Cutting an 11-site piece of the triangular lattice into fragments: lower bounds in the extended Hubbard model

The sites, with one orbital each, lie on a triangular grid:

   1           2
 3   4   5   6   7
       8   9
    10  11

The 17 nearest-neighbour bonds are 3–4–5–6–7, 8–9, 10–11, 1–3, 1–4, 2–6, 2–7, 4–8, 5–8, 5–9, 6–9, 8–10, 8–11 and 9–11. The Hamiltonian is H = −t Σ hᵢⱼ + U Σ nᵢ↑nᵢ↓ + V Σ (nᵢ − 1)(nⱼ − 1), where hᵢⱼ = Σσ (c†ᵢσ cⱼσ + h.c.) hops along a bond. Here t = 1, U = 8 and V = 2 on the bonds, so energies are in units of t.

We bound E₀, the lowest energy of this finite lattice model with six electrons, using interacting pieces of at most six sites.

Bounds are rounded outwards (lower ones down, upper ones up, after a tiny safety margin that can shift even round values). Gaps and percentages come from the printed numbers.

From above, the best determinant found, which breaks spin symmetry with |n↑ − n↓| up to 0.54, gives −6.629 and a Lanczos vector of spin 0 over 27,225 determinants gives E₀ ≤ −8.333, with a hopping energy of −13.5. For a lower bound, put xᵢ = nᵢ − 1 and qᵢ = xᵢ²/2. Since Σxᵢ = −5, the on-site terms equal 8Σqᵢ − 20, and any multiple μ(Σxᵢ + 5) can be subtracted. If H is cut into pieces, E₀ is at least the sum of their lowest eigenvalues, each taken over all electron numbers N and spins S (Anderson's bound).

Start with the bonds. Each term is shared equally among those of the 17 pieces that contain it. Here μ = −8.4, which leaves a constant of 22. Like pieces share a row.

piece | how many | N, S | energy ≥
−h₁₃ + 4(q₁ + q₃) + 4.2(x₁ + x₃) + 2x₁x₃ | 2 | 1, 1/2 | −3.2001
−h₁₄ + 4q₁ + 2q₄ + 4.2x₁ + 2.1x₄ + 2x₁x₄ | 4 | 1, 1/2 | −2.7913
−h₄₅ + 2(q₄ + q₅) + 2.1(x₄ + x₅) + 2x₄x₅ | 4 | 1, 1/2 | −2.1001
−h₄₈ + 2q₄ + 1.6q₈ + 2.1x₄ + 1.68x₈ + 2x₄x₈ | 3 | 2, 0 | −2.1505
−h₈,₁₀ + 1.6q₈ + 4q₁₀ + 1.68x₈ + 4.2x₁₀ + 2x₈x₁₀ | 1 | 1, 1/2 | −2.7382
−h₈,₁₁ + 1.6q₈ + (8/3)q₁₁ + 1.68x₈ + 2.8x₁₁ + 2x₈x₁₁ | 1 | 1, 1/2 | −2.2155
−h₉,₁₁ + 2q₉ + (8/3)q₁₁ + 2.1x₉ + 2.8x₁₁ + 2x₉x₁₁ | 1 | 1, 1/2 | −2.3001
−h₁₀,₁₁ + 4q₁₀ + (8/3)q₁₁ + 4.2x₁₀ + 2.8x₁₁ + 2x₁₀x₁₁ | 1 | 1, 1/2 | −2.8985

So E₀ ≥ 22 − 2×3.2001 − 4×2.7913 − 4×2.1001 − 3×2.1505 − 2.7382 − 2.2155 − 2.3001 − 2.8985 = −20.5696. The pieces' ground states disagree: ⟨q₈⟩ is 0.112 in {8, 10} but 0.274 in {8, 9} (the symmetry-averaged trial state has 0.179). Moving a little of a term to the piece where it contributes the higher energy raises the sum.

The next table tunes the shares, then adds a free-electron piece that spans the whole graph (its minimum is −Σ|one-electron levels|), and then lets overlapping pieces trade terms Sᵢ·Sⱼ, xᵢxⱼ and longer hops that cancel in the sum. Each entry has its own tuned μ. A piece that lies inside a larger one is dropped.

pieces | how many | sites in each | equal | tuned | free piece | trades | gap/hopping energy | seconds
bonds | 17 | 2 | −20.57 | −19.16 | −15.40 | −15.40 | 52% | 1.8
stars (a site and its neighbours) | 5 | 5–6 | −13.59 | −8.93 | −8.93 | −8.88 | 4.1% | 6.6
connected triples | 28 | 3 | −23.15 | −14.47 | −11.22 | −10.78 | 18% | 9.8
triangles | 7 | 3 | −15.69 | −14.78 | −11.44 | −11.43 | 23% | 1.5
connected sets of four | 48 | 4 | −18.09 | −11.24 | −10.49 | −9.69 | 10% | 42
fused triangles (joined in pairs where they share a bond) | 6 | 3–4 | −14.52 | −11.82 | −10.78 | −10.41 | 15% | 1.7

For the stars, the three steps remove 89%, 0% and 1% of the equal shares' gap.

Here is a whole certificate on the stars, with the shares from the column “tuned” rounded. Here μ = −6.49, which leaves a constant of 12.45. A piece's slack is its mean in the trial state less its bound.

piece | copies | N, S | energy ≥ | slack
−(h₁₃ + h₁₄ + h₃₄) − 0.52h₄₅ − 0.41h₄₈ − 0.05h₅₈ + 8(q₁ + q₃) + 7.35q₄ + 1.43q₅ + 0.14q₈ + 6.49(x₁ + x₃) + 5.7x₄ + 0.85x₅ + 0.22x₈ + 2(x₁x₃ + x₁x₄ + x₃x₄) + 1.49x₄x₅ + 0.74x₄x₈ + 0.08x₅x₈ | 1 | 3, 1/2 | −5.589 | 0.082
−(h₂₆ + h₂₇ + h₆₇) − 0.76h₅₆ − 0.03h₅₉ − 0.72h₆₉ + 8(q₂ + q₇) + 1.7q₅ + 7.46q₆ + 1.38q₉ + 6.49(x₂ + x₇) + 1.2x₅ + 5.7x₆ + 1.08x₉ + 2(x₂x₆ + x₂x₇ + x₆x₇) + 1.39x₅x₆ + 0.44x₅x₉ + 1.42x₆x₉ | 1 | 2, 0 | −6.085 | 0.127
−0.22h₄₅ − 0.03h₄₈ − 0.21h₅₆ − 0.15h₅₈ − 0.08h₅₉ − 0.09h₆₉ − 0.17h₈₉ + 0.14q₄ + 2.07q₅ + 0.32q₆ + 0.36q₈ + 0.81q₉ + 0.26x₄ + 1.82x₅ + 0.46x₆ + 0.31x₈ + 0.83x₉ + 0.33x₄x₅ + 0.05x₄x₈ + 0.44x₅x₆ + 0.32x₅x₈ + 0.61x₅x₉ + 0.24x₆x₉ + 0.02x₈x₉ | 1 | 4, 1 | −1.271 | 0.146
−0.26h₄₅ − 0.56h₄₈ − 0.73h₅₈ − 0.84(h₅₉ + h₉,₁₁) − 0.6h₈₉ − (h₈,₁₀ + h₁₀,₁₁) − 0.96h₈,₁₁ + 0.51q₄ + 2.4q₅ + 7.15q₈ + 4.07q₉ + 8q₁₀ + 7.75q₁₁ + 0.53x₄ + 2.15x₅ + 5.74x₈ + 3.09x₉ + 6.49x₁₀ + 6.26x₁₁ + 0.18x₄x₅ + 1.21x₄x₈ + 1.51x₅x₈ + 0.49x₅x₉ + 1.81x₈x₉ + 2(x₈x₁₀ + x₁₀x₁₁) + 2.06x₈x₁₁ + 1.75x₉x₁₁ | 1 | 4, 1 | −7.481 | 0.161
−0.03h₅₆ − 0.07h₅₈ − 0.05h₅₉ − 0.19h₆₉ − 0.23h₈₉ − 0.04h₈,₁₁ − 0.16h₉,₁₁ + 0.4q₅ + 0.22q₆ + 0.35q₈ + 1.74q₉ + 0.25q₁₁ + 0.47x₅ + 0.33x₆ + 0.22x₈ + 1.49x₉ + 0.23x₁₁ + 0.17(x₅x₆ + x₈x₉) + 0.09x₅x₈ + 0.46x₅x₉ + 0.34x₆x₉ − 0.06x₈x₁₁ + 0.25x₉x₁₁ | 1 | 3, 1/2 | −0.962 | 0.088

So E₀ ≥ 12.45 − 5.589 − 6.085 − 1.271 − 7.481 − 0.962 = −8.938. The slacks add up to 0.604, which is this certificate's gap up to rounding, and 27% of that lies in the piece on {4, 5, 8, 9, 10, 11}. The best entry in the table of all the cuts gives −8.88 ≤ E₀ ≤ −8.333.